7 to 42 fermions held together by springs and Coulomb repulsion

N identical fermions move in the three-dimensional continuum at zero total momentum, with H = Σpᵢ²/2m + Σv(rᵢⱼ) over all pairs and v(r) = r² + 3/r. Units are ħ = m = 1. They have four spin states. Bound the bottom E of the spectrum when these hold 2 + 2 + 2 + 1, 6 + 6 + 6 + 6 or 11 + 11 + 10 + 10 particles.

Bounds are rounded outwards (lower ones down, upper ones up). Gaps come from the printed numbers.

Pairs. At zero total momentum H is the sum over pairs of ap² + v with a = 2/N (Hall–Post), so an even pair is above that operator's lowest even level, and an odd pair above its lowest odd one. Even pairs outnumber odd ones by at most Σ(column − row) over the Young diagram whose columns are the spin populations.
Stars. H is also half the sum, over each choice of a central particle, of the others moving independently around it in ap² + v with a = 1/(N − 1) (Lévy-Leblond). They must fill its levels by Pauli's rule. Let Fₙ be the sum of the lowest n states; labels such as 1p count the levels within a partial wave. A spin state with n particles then contributes [(N − n)Fₙ + nFₙ₋₁]/2.
Upper bounds come from determinants of oscillator orbitals, the lowest being exp(−r²/2s), filled in the order x, y, z, xx, xy, xz, yy, …. With Q quanta, their internal kinetic energy is (Q + (3/2)(N − 1))/2s, and their potential energy is a sum of Talmi integrals Iₖ, the means of v in the densities r²ᵏ exp(−r²/2s). As v is convex in r², any tangent α + λr² lies below it, and that solvable problem bounds E from the same side (envelope theory).

N = 2 + 2 + 2 + 1. At a = 2/7 the even and odd levels are at least 4.904 and 5.334. The diagram gives 6, so on average at least 7.5 of the 21 pairs are odd, and E ≥ 13.5 × 4.904 + 7.5 × 5.334 ≥ 106.2. At a = 1/6 the lowest states are at or above 4.665 (1s) and 4.922 (1p ×3), so E ≥ 7.5 F₂ + 6 F₁ = 7.5 × 9.587 + 6 × 4.665 ≥ 99.8. The determinant has Q = 3 and ⟨H⟩ = 6/s + (51/4)I₀ + 6I₁ + (9/4)I₂. At s = 0.503, I₀, I₁, … ≈ 4.884, 4.765, 5.321, so ⟨H⟩ ≈ 11.93 + 102.83 and E ≤ 114.8. The tangent at r = 1.33 has α ≈ 3.383 and λ ≈ 0.3624, so E ≥ 21α + 12√(14λ) ≥ 98.0.

N = 6 + 6 + 6 + 6. At a = 1/12 the even and odd levels are at least 4.444 and 4.574. The diagram gives −24, so at least 150 of the 276 pairs are odd, and E ≥ 126 × 4.444 + 150 × 4.574 ≥ 1246. At a = 1/23 the lowest states are at or above 4.299 (1s), 4.367 (1p ×3) and 4.496 (1d ×5), so E ≥ 36 F₆ + 12 F₅ = 36 × 26.392 + 12 × 21.896 ≥ 1212. The determinant has Q = 28 and ⟨H⟩ = 31.25/s + (2691/32)I₀ + (899/8)I₁ + (541/16)I₂ + (215/8)I₃ + (603/32)I₄. At s = 0.334, I₀, I₁, … ≈ 5.144, 4.431, 4.547, 4.899, 5.357, so ⟨H⟩ ≈ 94 + 1317 and E ≤ 1411. The tangent at r = 1.26 has α ≈ 3.571 and λ ≈ 0.2501, so E ≥ 276α + 62.5√(48λ) ≥ 1202.

N = 11 + 11 + 10 + 10. At a = 1/21 the even and odd levels are at least 4.316 and 4.391. The diagram gives −139, so at least 500 of the 861 pairs are odd, and E ≥ 361 × 4.316 + 500 × 4.391 ≥ 3753. At a = 1/41 the lowest states are at or above 4.205 (1s), 4.243 (1p ×3), 4.317 (1d ×5) and 4.423 (1f ×7), so E ≥ 31 F₁₁ + 43 F₁₀ + 10 F₉ = 31 × 47.365 + 43 × 42.942 + 10 × 38.519 ≥ 3700. The determinant has Q = 66 and ⟨H⟩ = 63.75/s + ⟨V⟩. At s = 0.282, ⟨H⟩ ≈ 226.1 + 4078.0 and E ≤ 4305. The tangent at r = 1.23 has α ≈ 3.659 and λ ≈ 0.1939, so E ≥ 861α + 127.5√(84λ) ≥ 3664.

Summary. The first bound puts every pair in the even level. The gap is between the best lower bound and the upper one, relative to the trial state's kinetic energy.
N | no Pauli rule | parity | stars | envelope | upper bound | gap
2 + 2 + 2 + 1 | 102.9 | 106.2 | 99.8 | 98.0 | 114.8 | 72% (parity)
6 + 6 + 6 + 6 | 1226 | 1246 | 1212 | 1202 | 1411 | 176% (parity)
11 + 11 + 10 + 10 | 3716 | 3753 | 3700 | 3664 | 4305 | 244% (parity)